First stop band for sound in a laminate of four layers

Longitudinal waves cross an infinite laminate of period 1, obeying −(p u′)′ = λ w u with λ = (2πν)². Its layers have thicknesses d = 0.2, 0.5, 0.2 and 0.1, moduli p = 50, 5, 20 and 4, and densities w = 1.5, 8, 1.5 and 5. Bound the frequencies ν₁ and ν₂ at the edges of the first gap.

Bounds are rounded outwards (lower ones down, upper ones up). Percentages come from the printed numbers, and those after “at least” are rounded down.

The edges are the two lowest antiperiodic eigenvalues λⱼ = 1/xⱼ, and by Hadamard's theorem the period's transfer matrix has (2 + tr T)/4 = Π(1 − λxⱼ). A layer with r = d/p, m = wd and φ² = λrm multiplies (u, pu′) by [[cos φ, r sin φ/φ], [−λm sin φ/φ, cos φ]]. The running product T is a power series with exact rational coefficients, shown here cut short and rounded:

through layer | r | m | T₁₁ | T₁₂ | T₂₁ | T₂₂
1 | 0.004 | 0.3 | 1 − 0.0006λ + 6.0000×10⁻⁸λ² | 0.004 − 0.0000008λ | −0.3λ + 0.00006λ² | 1 − 0.0006λ + 6.0000×10⁻⁸λ²
2 | 0.1 | 4 | 1 − 0.2306λ + 0.0087927λ² | 0.104 − 0.0075275λ | −4.3λ + 0.32913λ² | 1 − 0.2166λ + 0.0078566λ²
3 | 0.01 | 0.3 | 1 − 0.2751λ + 0.012452λ² | 0.114 − 0.0098545λ | −4.6λ + 0.40491λ² | 1 − 0.2493λ + 0.010456λ²
4 | 0.025 | 0.5 | 1 − 0.39635λ + 0.024540λ² | 0.139 − 0.016852λ | −5.1λ + 0.57225λ² | 1 − 0.31255λ + 0.017066λ²

The full, unrounded product has
(2 + tr T)/4 ≈ 1 − 0.177225 λ + 0.01040156 λ² − 0.0002431379 λ³ + 3.036617×10⁻⁶ λ⁴ − 2.355915×10⁻⁸ λ⁵ + …

The xⱼ are the Green's operator's eigenvalues, all positive, and Newton's identities give its traces sₙ = Σ xⱼⁿ:
s₁ = Σr Σm/4 = 0.139×5.1/4 = 0.177225
s₂ ≈ 0.177225 s₁ − 0.01040156 × 2 ≈ 0.01060558
s₃ ≈ 0.177225 s₂ − 0.01040156 s₁ + 0.0002431379 × 3 ≈ 0.0007655711
s₄ ≈ 0.177225 s₃ − 0.01040156 s₂ + 0.0002431379 s₁ − 3.036617×10⁻⁶ × 4 ≈ 5.630741×10⁻⁵
s₅ ≈ 0.177225 s₄ − 0.01040156 s₃ + 0.0002431379 s₂ − 3.036617×10⁻⁶ s₁ + 2.355915×10⁻⁸ × 5 ≈ 4.174197×10⁻⁶

Since x₁ ≤ s₁, ν₁ ≥ 0.378 (Lyapunov, Krein). The ratio sₙ/sₙ₋₁ bounds x₁ from below, being a weighted mean of the xⱼ. Likewise the roots of (s₃ − xs₂)(s₅ − xs₄) = (s₄ − xs₃)² are Ritz values, and bound x₁ and x₂ from below. From these s₂ to s₅, x² − 0.104975x + 0.00226847 ≈ 0, so x₁ ≥ 0.074543 and x₂ ≥ 0.0304. Each leaves less of s₅ for the other: x₁⁵ + x₂⁵ ≤ s₅, with x₂ ≤ x₁, gives x₁ ≤ 0.083864 and x₂ ≤ 0.0716. The exact traces confirm all four. Without rounding, in terms of ν = 1/(2π√x), and ending at other traces, against a true gap of about 0.05196 (uncertified, from the roots of 2 + tr T):

last trace | ν₁ | ν₂ | share of the gap proved
1 | ≥ 0.378 | ≥ 0.534 | none
2 | [0.495, 0.651] | ≥ 0.589 | none
3 | [0.526, 0.593] | ≥ 0.590 | none
4 | [0.540, 0.587] | [0.593, 1.978] | 11.5%
5 | [0.549, 0.583] | [0.595, 0.913] | 23.1%
6 | [0.561, 0.576] | [0.604, 0.657] | 53.9%
7 | [0.5677, 0.5699] | [0.6168, 0.6246] | 90.3%
8 | [0.56862, 0.56885] | [0.62016, 0.62116] | 98.7%
9 | [0.568716, 0.568741] | [0.62062, 0.62075] | 99.8%

Nine traces take 26 ms and forbid 0.568741 < ν < 0.62062, a band 8.7% as wide as its central frequency. By their upper bounds, the two edges supply at least 44% and 37% of s₁, and 62% and 37% of s₃. The travel time is Σ√(rm) ≈ 0.0346 + 0.632 + 0.0548 + 0.112, so Bragg's condition gives ν ≈ 0.600, inside the gap.